Building a superpotential for a Woods–Saxon well, one function at a time

In the continuum in three dimensions, H = −21∇² + V(r), in MeV and fm, with V(r) = −50/(1 + e^((r − 2)/0.8)). Bound the lowest level E with ℓ = 0 and with ℓ = 1 by factorizing H. Errors are relative to the binding energy.

Bounds are rounded outwards (lower ones down, upper ones up). Errors come from the printed numbers, unless stated otherwise.

For ℓ = 0 and any φ(r), let A = d/dr − 1/r + φ. On reduced radial functions H = 21A†A + L, where L = V + 21(φ′ + 2φ/r − φ²), so E ≥ inf L (Barta), as A†A ≥ 0. If the solution of Au = 0 has a finite norm and energy, it gives the upper bound ⟨L⟩. Maximizing inf L is a convex problem. Of 27 candidate terms, each step adds the one that does best and can be rounded and proved in interval arithmetic, with near ties going to the shorter formula. A few of the others, picked by rank, are compared with it, using unrounded and uncertified optima. The tables give each step's bounds, L at a few radii, and the time to round and prove the lower bound. Errors are measured from the middle of the node count's interval.

1. Alone, r e^(−0.04r²) leaves an error of 3.2%. Using r e^(−0.2r) instead would make it 2.5 times as large, and using r/(25 + r²) instead would make it 5.3 times as large. With φ = 0.4765r e^(−0.04r²), L = 30.0195e^(−0.04r²) − 0.80052r²e^(−0.04r²) − 4.76809725r²e^(−0.08r²) − 50/(1 + e^(1.25r − 2.5)) ≥ −16.19, tightest at r ≈ 0 and 3.5.
2. Adding 1/r removes 48% of the error. That gain would be 101% as large with r e^(−4r²) (a longer formula, which leaves nearly the same error), 98% with a constant and 82% with r/√(0.25 + r²). With φ = 0.47r e^(−0.04r²) + 0.0002/r, L = 0.00419916/r² + 29.606052e^(−0.04r²) − 0.7896r²e^(−0.04r²) − 4.6389r²e^(−0.08r²) − 50/(1 + e^(1.25r − 2.5)) ≥ −15.95, tightest at r ≈ 1.9.
3. Adding r/√(4 + r²) removes 51% of the error. That gain would be 99% as large with r/(4 + r²), 65% with e^(−0.2r) and 47% with 1/√r. With φ = 0.52r e^(−0.04r²) + 0.0042/r − 0.1293r/√(4 + r²), L = 0.08782956/r² − 8.12309148/√(4 + r²) + 32.668272e^(−0.04r²) − 0.8736r²e^(−0.04r²) − 0.35108829r²/(4 + r²) + 2.823912r²e^(−0.04r²)/√(4 + r²) − 5.6784r²e^(−0.08r²) + 2.7153r²/(4 + r²)^(3/2) − 50/(1 + e^(1.25r − 2.5)) ≥ −15.82, tightest at r ≈ 0.47, 1.7 and 3.4.

A validated node count gives −15.694 < E < −15.693.
step | lower | error | upper | error | L(0.3) | L(0.99) | L(1.7) | L(2.7) | L(5) | time
1 | −16.19 | 3.2% | u ∉ L² | – | −15.25 | −15.18 | −15.89 | −16.04 | −13.60 | 20 ms
2 | −15.95 | 1.6% | u ∉ L² | – | −15.60 | −15.45 | −15.93 | −15.77 | −13.21 | 40 ms
3 | −15.82 | 0.81% | u ∉ L² | – | −15.59 | −15.72 | −15.81 | −15.70 | −12.93 | 70 ms

Refitting without one term multiplies the final unrounded error by 24 (r e^(−0.04r²)), 2.9 (1/r) and 2.1 (r/√(4 + r²)). At step 3 the dual optimum (uncertified), the lowest-energy distribution that these terms can't rule out, puts probabilities 0.131, 0.651 and 0.218 at r ≈ 0.494, 1.65 and 3.40. Its ⟨r⟩ ≈ 1.88 and ⟨V⟩ ≈ −27.1 compare with the true 1.86 and −27.2.

For ℓ = 1, L = V + 21(φ′ + 4φ/r − φ²).

1. Alone, r e^(−0.04r²) leaves an error of 140%. Using r e^(−0.2r) instead would make it 1.7 times as large, and using r/(4 + r²) instead would make it 2.1 times as large. With φ = 0.41r e^(−0.04r²), L = 43.05e^(−0.04r²) − 0.6888r²e^(−0.04r²) − 3.5301r²e^(−0.08r²) − 50/(1 + e^(1.25r − 2.5)) ≥ −3.6, tightest at r ≈ 5.1.
2. Adding r e^(−0.5r) removes 66% of the error. That gain would be 99% as large with r/(4 + r²). With φ = 0.3r e^(−0.04r²) + 0.26r e^(−0.5r), L = 31.5e^(−0.04r²) − 0.504r²e^(−0.04r²) + 27.3e^(−0.5r) − 2.73r e^(−0.5r) − 1.89r²e^(−0.08r²) − 3.276r²e^(−0.02r(25 + 2r)) − 50/(1 + e^(1.25r − 2.5)) − 1.4196r²e^(−r) ≥ −2.22, tightest at r ≈ 2.1 and 5.1.
3. Adding r/(1 + r²) removes 24% of the error. That gain would be 90% as large with r e^(−r). With φ = 0.27r e^(−0.04r²) + 0.47r e^(−0.5r) − 0.28r/(1 + r²), φ′ = 0.0108(25 − 2r²)e^(−0.04r²) + 0.235(2 − r)e^(−0.5r) + 0.28(1 + r)(r − 1)/(1 + r²)² and L ≥ −2.05, tightest at r ≈ 2.2 and 5.0.

A validated node count gives −1.503 < E < −1.502.
step | lower | error | upper | error | L(0.8) | L(1.9) | L(3.1) | L(5) | L(10) | time
1 | −3.6 | 140% | u ∉ L² | – | −1.49 | −1.00 | −1.01 | −3.59 | −0.59 | 20 ms
2 | −2.22 | 48% | u ∉ L² | – | 3.42 | −2.16 | −1.53 | −2.18 | −0.46 | 40 ms
3 | −2.05 | 36% | u ∉ L² | – | −0.45 | −1.90 | −1.65 | −2.05 | −0.55 | 70 ms

At step 3 the dual optimum (uncertified), the lowest-energy distribution that these terms can't rule out, puts probabilities 0.013, 0.486 and 0.501 at r ≈ 0.340, 2.20 and 4.93. Its ⟨r⟩ ≈ 3.54 and ⟨V⟩ ≈ −11.8 compare with the true 3.48 and −12.7.